Ground-state bootstrap of a ring of double wells

On the whole of ℝ⁴, with ħ = 1, H = ½(p_x² + p_y² + p_z² + p_w²) + V and
  V = −0.5(x² + y² + z² + w²) + (x⁴ + y⁴ + z⁴ + w⁴) + [(y − z)⁴ + (z − w)⁴] − 3(xw + xy).
Bound the ground energy E₀ on both sides.

Bounds, including derived ones, are rounded outwards (lower ones down, upper ones up). Widths, growth factors and percentages come from the printed numbers.

Expanded, V = x⁴ + 2y⁴ − 4y³z + 6y²z² − 4yz³ + 3z⁴ − 4z³w + 6z²w² − 4zw³ + 2w⁴ − 0.5x² − 3xy − 3xw − 0.5y² − 0.5z² − 0.5w². The ground state is invariant under (x, y, z, w) → (−x, −y, −z, −w) and (y, w) → (w, y). The partial derivatives of V are
  V_x = 4x³ − x − 3y − 3w
  V_y = 8y³ − 12y²z + 12yz² − 4z³ − 3x − y
  V_z = −4y³ + 12y²z − 12yz² + 12z³ − 12z²w + 12zw² − 4w³ − z
  V_w = −4z³ + 12z²w − 12zw² + 8w³ − 3x − w
Stationarity, ⟨[H, O]⟩ = 0, gives
  O = xp_x: ⟨p_x²⟩ = 4⟨x⁴⟩ − ⟨x²⟩ − 3⟨xy⟩ − 3⟨xw⟩
  O = yp_y: ⟨p_y²⟩ = 8⟨y⁴⟩ − 12⟨y³z⟩ + 12⟨y²z²⟩ − 4⟨yz³⟩ − 3⟨xy⟩ − ⟨y²⟩
  O = zp_z: ⟨p_z²⟩ = −4⟨y³z⟩ + 12⟨y²z²⟩ − 12⟨yz³⟩ + 12⟨z⁴⟩ − 12⟨z³w⟩ + 12⟨z²w²⟩ − 4⟨zw³⟩ − ⟨z²⟩
  O = xp_y − yp_x: −4⟨x³y⟩ + 8⟨xy³⟩ − 12⟨xy²z⟩ + 12⟨xyz²⟩ − 4⟨xz³⟩ − 3⟨x²⟩ + 3⟨y²⟩ + 3⟨yw⟩ = 0
  O = xp_z − zp_x: −4⟨x³z⟩ − 4⟨xy³⟩ + 12⟨xy²z⟩ − 12⟨xyz²⟩ + 12⟨xz³⟩ − 12⟨xz²w⟩ + 12⟨xzw²⟩ − 4⟨xw³⟩ + 3⟨yz⟩ + 3⟨zw⟩ = 0
  O = xp_w − wp_x: −4⟨x³w⟩ − 4⟨xz³⟩ + 12⟨xz²w⟩ − 12⟨xzw²⟩ + 8⟨xw³⟩ − 3⟨x²⟩ + 3⟨yw⟩ + 3⟨w²⟩ = 0
So E₀ = ⟨ε⟩, with ε = 3x⁴ + 6y⁴ − 12y³z + 18y²z² − 12yz³ + 9z⁴ − 12z³w + 18z²w² − 12zw³ + 6w⁴ − x² − 6xy − 6xw − y² − z² − w².

Every state has ⟨O†O⟩ ≥ 0, and the ground state also has ⟨O†[H, O]⟩ ≥ 0, as O cannot lower its energy. For O = ∂_x + W, with a polynomial W, these are ⟨P⟩ ≥ 0 and ⟨N⟩ ≥ 0, where
  P = xV_x + W² − W_x, N = ½V_xx − 2WV_x + 0.5|∇W|², and likewise in the other variables.

From below:
  O = ∂_x + 1.7x − 0.9y − 0.3z − 0.9w: P₁ = 4x⁴ + 1.89x² − 6.06xy − 1.02xz − 6.06xw + 0.81y² + 0.54yz + 1.62yw + 0.09z² + 0.54zw + 0.81w² − 1.7
  O = ∂_y − 0.9x + 2.1y − 0.7z − 0.3w: P₂ = 8y⁴ − 12y³z + 12y²z² − 4yz³ + 0.81x² − 6.78xy + 1.26xz + 0.54xw + 3.41y² − 2.94yz − 1.26yw + 0.49z² + 0.42zw + 0.09w² − 2.1
  O = ∂_z − 0.3x − 0.7y + 2.8z − 0.7w: P₃ = −4y³z + 12y²z² − 12yz³ + 12z⁴ − 12z³w + 12z²w² − 4zw³ + 0.09x² + 0.42xy − 1.68xz + 0.42xw + 0.49y² − 3.92yz + 0.98yw + 6.84z² − 3.92zw + 0.49w² − 2.8
  O = ∂_w − 0.9x − 0.3y − 0.7z + 2.1w: P₄ = −4z³w + 12z²w² − 12zw³ + 8w⁴ + 0.81x² + 0.54xy + 1.26xz − 6.78xw + 0.09y² + 0.42yz − 1.26yw + 0.49z² − 2.94zw + 3.41w² − 2.1
  ε − 0.5P₁ − 0.5P₂ − 0.5P₃ − 0.5P₄ = x⁴ + 2y⁴ − 4y³z + 6y²z² − 4yz³ + 3z⁴ − 4z³w + 6z²w² − 4zw³ + 2w⁴ − 2.8x² − 0.06xy + 0.09xz − 0.06xw − 3.4y² + 2.95yz − 0.04yw − 4.955z² + 2.95zw − 3.4w² + 4.35
This is −0.9 plus a sum of squares, whose exact Gram matrix has size 11.
Hence E₀ ≥ −0.9.

From above:
  O = ∂_x + 1.52x − 0.347y − 0.092z − 0.347w: N₅ = −12.16x⁴ + 2.776x³y + 0.736x³z + 2.776x³w + 9.04x² + 8.426xy − 0.184xz + 8.426xw − 2.082y² − 0.552yz − 4.164yw − 0.552zw − 2.082w² + 0.779841
  O = ∂_y − 0.347x + 3.21y − 0.101z − 0.095w: N₆ = 5.552xy³ − 8.328xy²z + 8.328xyz² − 2.776xz³ − 51.36y⁴ + 78.656y³z + 1.52y³w − 79.464y²z² − 2.28y²zw + 28.104yz³ + 2.28yz²w − 0.808z⁴ − 0.76z³w − 2.082x² + 18.566xy − 0.606xz − 0.57xw + 18.42y² − 12.202yz − 0.19yw + 6z² + 4.7218675
  O = ∂_z − 0.092x − 0.101y + 4.04z − 0.101w: N₇ = −0.736xy³ + 2.208xy²z − 2.208xyz² + 2.208xz³ − 2.208xz²w + 2.208xzw² − 0.736xw³ − 0.808y⁴ + 34.744y³z − 0.808y³w − 99.384y²z² + 2.424y²zw + 99.384yz³ − 4.848yz²w + 2.424yzw² − 0.808yw³ − 96.96z⁴ + 99.384z³w − 99.384z²w² + 34.744zw³ − 0.808w⁴ − 0.184xz + 6y² − 12.202yz + 26.08z² − 12.202zw + 6w² + 7.675233
  O = ∂_w − 0.347x − 0.095y − 0.101z + 3.21w: N₈ = −2.776xz³ + 8.328xz²w − 8.328xzw² + 5.552xw³ − 0.76yz³ + 2.28yz²w − 2.28yzw² + 1.52yw³ − 0.808z⁴ + 28.104z³w − 79.464z²w² + 78.656zw³ − 51.36w⁴ − 2.082x² − 0.57xy − 0.606xz + 18.566xw − 0.19yw + 6z² − 12.202zw + 18.42w² + 4.7218675
  −ε − 0.39N₅ − 0.16N₆ − 0.12N₇ − 0.16N₈ = 1.7424x⁴ − 1.08264x³y − 0.28704x³z − 1.08264x³w − 0.8xy³ + 1.06752xy²z − 1.06752xyz² + 0.62336xz³ − 1.06752xz²w + 1.06752xzw² − 0.8xw³ + 2.31456y⁴ − 4.75424y³z − 0.14624y³w + 6.64032y²z² + 0.07392y²zw − 4.30112yz³ − 0.14784yz²w + 0.07392yzw² − 0.14624yw³ + 2.89376z⁴ − 4.30112z³w + 6.64032z²w² − 4.75424zw³ + 2.31456w⁴ − 1.85936x² − 0.1655xy + 0.28776xz − 0.1655xw − 1.85522y² + 3.63184yz + 1.68476yw − 4.0496z² + 3.63184zw − 1.85522w² − 2.73616355
This is −6.1 plus a sum of squares, whose exact Gram matrix has size 11.
Hence E₀ ≤ 6.1.

Give weight 1 to x, y, z and w and weight 2 to each momentum. Both conditions, for all O up to a total weight, and stationarity, for products of two such O, form a semidefinite program in the moments. Its least and greatest ⟨H⟩ bound E₀, and its duals are checked exactly. The width between the bounds is relative to the zero-point energy, E₀ − min V ≈ 6.71.

constraints | free moments | lower | upper | width | seconds
⟨V⟩ with position moments only | 29 | −4.8713 | none | — | 0.04
weight 2, without ⟨O†[H, O]⟩ ≥ 0 | 26 | −0.66 | none | — | 0.05
weight 2 (19 operators) | 26 | −0.66 | 3.72 | 0.65 | 0.09
weight 3 (55 operators) | 88 | 1.69 | 2.60 | 0.14 | 0.9
weight 4 (140 operators) | 228 | 1.823 | 1.96 | 0.020 | 17

Trial states give E₀ ≤ 2.09 (Hartree product) and E₀ ≤ 1.834 (26 oscillator states a variable). The bootstrap's upper bound passes the first at weight 4.

With constraints left out at weight 3, each bound's distance from the opposite end of the best interval, [1.823, 1.834], grows by the factor in brackets:

restriction | lower | upper
momenta appear in no product | 1.47 (×2.5) | 3.43 (×2.1)
no O above weight 2 mixes three variables | 1.68 (×1.1) | 2.60 (×1.0)
⟨O†O⟩ only without momenta | −1.81 (×25) | 3.44 (×2.1)
no O of weight 3 acts on y or w | 0.50 (×9.3) | 3.49 (×2.1)
no O of weight 3 acts on z | 1.30 (×3.7) | 3.08 (×1.6)

The same constraints bound other means. The further columns are uncertified.

mean of | certified at weight 3 | a loose optimum at weight 2, without ⟨O†[H, O]⟩ ≥ 0 | Hartree product state
x² | [0.48, 1.15] | 1.43 | 1.12
y² | [0.35, 0.75] | 0.96 | 0.73
z² | [0.26, 0.49] | 0.49 | 0.48
xy | [0.23, 0.79] | 0.99 | 0.75
zw | [0.15, 0.47] | 0.52 | 0.44
yw | [0.15, 0.60] | 0.75 | 0.58
x⁴ | [0.7, 1.9] | 2.06 | 1.83
p_x² | [0.91, 1.75] | 0.86 | 1.71

The covariance of x and y is in [0.23, 0.79], so they are correlated. A Gaussian with variances 0.14, 0.15, 0.14 and 0.15, centred at (−0.99, −0.76, −0.59, −0.76), gives E₀ ≤ 2.171, above the best upper bound by 5.0% of the zero-point energy. The harmonic approximation min V + ½Σω, with min V ≈ −4.871 and ω ≈ 2.56, 3.45, 3.71, 4.50, gives 2.239, which is provably too high.